Freezing one spin at a time: a lower bound for a C₁₄H₁₄ dication with one hexagon in the Hubbard model

The neutral parent is C₁₄H₁₄, with the SMILES [CH2]C(=C)C=CC=C([CH2])c1ccccc1. Its 14 carbons, numbered in that order, have one π orbital each, and the 14 bonds are 1–2–3, 4–5–6–7–8, 9–10–11–12–13–14, 2–4, 7–9 and 9–14. The Hamiltonian is H = −t Σ hᵢⱼ + U Σ nᵢ↑nᵢ↓, where hᵢⱼ = Σσ (c†ᵢσ cⱼσ + h.c.) hops along a bond. Here t = 1 and U = 1, so energies are in units of t.

We bound E₀, the lowest energy of this finite lattice model with 12 π electrons, from below using only 14×14 matrices.

Bounds are rounded outwards (lower ones down, upper ones up), unless marked “about”. Gaps and percentages come from the printed numbers.

The Hückel levels are ±2.228, ±1.919, ±1.634, ±1.102, ±1, ±0.688 and 0 (twice), so 12 free electrons close a shell below a gap of 0.688. Minimizing the one-body part and the interaction separately gives about −17.14. From above, the best determinant found gives −14.4341 and a matrix-product state of bond dimension 200 gives E₀ ≤ −14.6540, a correlation energy of 0.2199.

Every multiplet has a state with six electrons of each spin. Write H = H↑ + H↓, where H↑ has the up spins' one-body terms and half of the interaction. The down electrons don't move in H↑ (a Falicov–Kimball model), so its minimum is found by freezing them on six atoms, raising those by 0.5, and filling the lowest six levels. H↓ has the same minimum. There are 3,003 patterns, in 1,355 symmetry classes, and all were bounded in interval arithmetic in 0.2 s. These are the lowest eight and the highest two. A bond is cut if just one of its ends holds a frozen electron.

frozen on | equivalent patterns | bonds cut | moving electrons there | energy ≥
{1, 3, 4, 6, 8, 11} | 2 | 9 | 1.61 | −7.6698
{1, 3, 4, 6, 8, 9} | 1 | 10 | 1.61 | −7.6695
{1, 3, 4, 6, 8, 12} | 1 | 9 | 1.62 | −7.6647
{1, 3, 4, 6, 8, 10} | 2 | 9 | 1.62 | −7.6645
{1, 2, 3, 4, 6, 8} | 1 | 4 | 1.78 | −7.6251
{1, 3, 4, 6, 7, 8} | 1 | 6 | 1.79 | −7.6233
{1, 3, 4, 8, 11, 13} | 1 | 9 | 1.67 | −7.6190
{1, 3, 4, 8, 9, 11} | 2 | 10 | 1.68 | −7.6176
{2, 9, 10, 11, 13, 14} | 1 | 6 | 2.81 | −7.1169
{9, 10, 11, 12, 13, 14} | 1 | 1 | 2.96 | −7.0782

With {1, 3, 4, 6, 8, 11} frozen, the filled levels are −2.152, −1.704, −1.468, −0.974, −0.857 and −0.515, and the next is 0.500. Before rounding, the filled levels add up to the table's first energy, so E₀ ≥ 2×(−7.6698) = −15.3396. That closes 72% of the distance from −17.14 to the upper bound and leaves 312% of the correlation energy.

Nothing yet makes the frozen and the moving electrons share one density, as the two spins do at Sᶻ = 0 in any multiplet. Adding Σ wᵢ(nᵢ↑ − nᵢ↓) to H↑ and subtracting it from H↓ leaves H unchanged, and keeps the halves mirror images. A moving electron now pays wᵢ and a frozen one −wᵢ. The table gives mean densities per spin and atom for the pattern above, each rounded on its own, and tuned values of w, with w₁ = 0.

equivalent atoms | frozen | moving | trial state | w
1, 3 | 1 | 0.17 | 0.24 | 0
2 | 0 | 0.58 | 0.46 | 0.13
4 | 1 | 0.29 | 0.38 | 0.07
5 | 0 | 0.60 | 0.47 | 0.13
6 | 1 | 0.30 | 0.37 | 0.08
7 | 0 | 0.58 | 0.47 | 0.14
8 | 1 | 0.26 | 0.38 | 0.06
9 | 0 | 0.49 | 0.50 | 0.14
10, 14 | 0 | 0.55 | 0.50 | 0.13
11, 13 | 1/2 | 0.45 | 0.50 | 0.13
12 | 0 | 0.55 | 0.50 | 0.13

lowest patterns now | bonds cut | filled levels' sum ≥ | Σw over the pattern | energy ≥
{1, 6, 7, 10, 12, 14} | 10 | −6.7625 | 0.61 | −7.3725
{2, 6, 7, 10, 12, 14} | 12 | −6.6307 | 0.74 | −7.3707
{1, 4, 7, 10, 12, 14} | 12 | −6.7696 | 0.6 | −7.3696
{1, 5, 7, 10, 12, 14} | 12 | −6.7094 | 0.66 | −7.3694
{1, 6, 7, 9, 11, 13} | 9 | −6.7491 | 0.62 | −7.3691
{2, 5, 7, 10, 12, 14} | 14 | −6.5784 | 0.79 | −7.3684

So E₀ ≥ 2×(−7.3725) = −14.7450, and the gap shrinks by 87%, to 41% of the correlation energy. For other U and electron numbers N the same steps give:

U | N | a lowest pattern at w = 0 | bonds cut | E₀ ≥ | with tuned w | E₀ ≤ (determinant)
−4 | 12 | {2, 5, 7, 10, 12, 14} | 14 | −33.274 | −32.795 | −30.500
0.5 | 12 | {1, 3, 4, 6, 8, 11} | 9 | −16.190 | −15.867 | −15.782
2 | 12 | {1, 3, 4, 6, 8, 11} | 9 | −13.911 | −12.927 | −11.763
4 | 12 | {1, 3, 4, 6, 8, 11} | 9 | −11.900 | −10.823 | −8.117
8 | 12 | {1, 3, 4, 6, 8, 11} | 9 | −9.767 | −8.815 | −5.500
16 | 12 | {1, 3, 4, 6, 8, 11} | 9 | −8.143 | −7.593 | −4.468
1 | 10 | {1, 3, 4, 5, 8} | 5 | −14.778 | −14.152 | −13.820
1 | 14 | {2, 4, 6, 8, 9, 11, 13} | 13 | −14.368 | −14.368 | −13.895